Charge transfer with three strictly correlated electrons on 5 sites of a simple cubic lattice

A finite lattice model has three electrons, at most two per site. The sites are A (0,0,0), B (1,0,0), C (3,0,0), D (3,1,0), E (3,2,0). The Coulomb pair energy 60/r is rounded to w = 60, 30, 27, 21, 20, 19, 17 at squared distances r² = 1, 4, 5, 8, 9, 10, 13. A pair on one site has w = 120. For 0 ≤ x ≤ 1 the mean occupations are ρ = A 0.2 + x, B 0.4, C 1.4 − x, D 1 − x, E x. A plan is a mixture of configurations (lists of occupied sites) with these means, and V(x) is the least mean repulsion of any plan.

The pair energies are
    A   B   C   D   E
A 120  60  20  19  17
B     120  30  27  21
C         120  60  30
D             120  60
E                 120

Lower bounds. For a potential u on the sites, let c be the least of repulsion minus summed u over the 30 configurations. Averaging over a plan gives V(x) ≥ c + Σ u_i ρ_i(x), a line of slope u_A + u_E − u_C − u_D. Each u below is optimal at the stated x, and a configuration that attains c is in brackets.
1. At x = 0, u = (0, 18, 141, 111, 51) has c = 99 − 252 = −153 (ACD) and Σuρ = 315.6 − 201x, so V ≥ 162.6 − 201x.
2. At x = 1, u = (87, 31, 0, 14, 10) has c = 158 − 188 = −30 (AAD) and Σuρ = 43.8 + 83x, so V ≥ 13.8 + 83x.
3. Lines 1 and 2 cross at x ≈ 0.52, where u = (0, 14, 7, 34, 2) has c = 106 − 48 = 58 (ABD) and Σuρ = 49.4 − 39x, so V ≥ 107.4 − 39x.
4. Lines 1 and 3 cross at x ≈ 0.34, where u = (0, 18, 117, 63, 27) has c = 99 − 180 = −81 (ACD) and Σuρ = 234 − 153x, so V ≥ 153 − 153x.
5. Lines 2 and 3 cross at x ≈ 0.77, where u = (17, 31, 0, 25, 17) has c = 106 − 73 = 33 (ABD) and Σuρ = 40.8 + 9x, so V ≥ 73.8 + 9x.
6. Lines 2 and 5 cross at x ≈ 0.81, where u = (83, 31, 0, 16, 8) has c = 158 − 182 = −24 (AAD) and Σuρ = 45 + 75x, so V ≥ 21 + 75x.

Upper bounds. At both ends, and wherever the highest line changes, a plan attains it:
x = 0: 0.4 BCD + 0.4 CCD + 0.2 ACD costs 0.4·117 + 0.4·240 + 0.2·99 = 162.6.
Lines 1 and 4, x = 9.6/48 = 0.2: 0.4 ACD + 0.4 BCD + 0.2 CCE costs 0.4·99 + 0.4·117 + 0.2·180 = 122.4.
Lines 4 and 3, x = 45.6/114 = 0.4: 0.6 ACD + 0.4 BCE costs 0.6·99 + 0.4·81 = 91.8.
Lines 3 and 5, x = 33.6/48 = 0.7: 0.6 ACE + 0.3 ABD + 0.1 BCE costs 0.6·67 + 0.3·106 + 0.1·81 = 80.1.
Lines 5 and 6, x = 52.8/66 = 0.8: 0.6 ACE + 0.2 ABD + 0.2 ABE costs 0.6·67 + 0.2·106 + 0.2·98 = 81.
Lines 6 and 2, x = 7.2/8 = 0.9: 0.5 ACE + 0.4 ABE + 0.1 AAD costs 0.5·67 + 0.4·98 + 0.1·158 = 88.5.
x = 1: 0.4 ABE + 0.4 ACE + 0.2 AAE costs 0.4·98 + 0.4·67 + 0.2·154 = 96.8.
Mixing neighbouring plans attains it in between, so V is exact throughout. Its greatest sag below its end-to-end chord is 44.48, and relative to that the largest gap was 67% with 2 lines, 15% with 3, 7.3% with 4 and 1.6% with 5.

At a kink two potentials are optimal, so their difference stops a combination of counts n from fluctuating:
x | slope | in every optimal plan
0.2 | −201 → −153 | n(AB) − n(D) = 0
0.4 | −153 → −39 | 110n(A) + 106n(B) + 85n(E) + 81n(D) = 191, and also n(C) = 1
0.7 | −39 → 9 | 13n(D) + 12n(C) + n(E) = 13, and also n(CD) = 1
0.8 | 9 → 75 | 25n(A) + 3n(BC) = 28
0.9 | 75 → 83 | 2n(A) + n(E) − n(D) = 3, and also n(AE) = 2
For any bias b between −153 and −39, V(x) − bx is least at x = 0.4.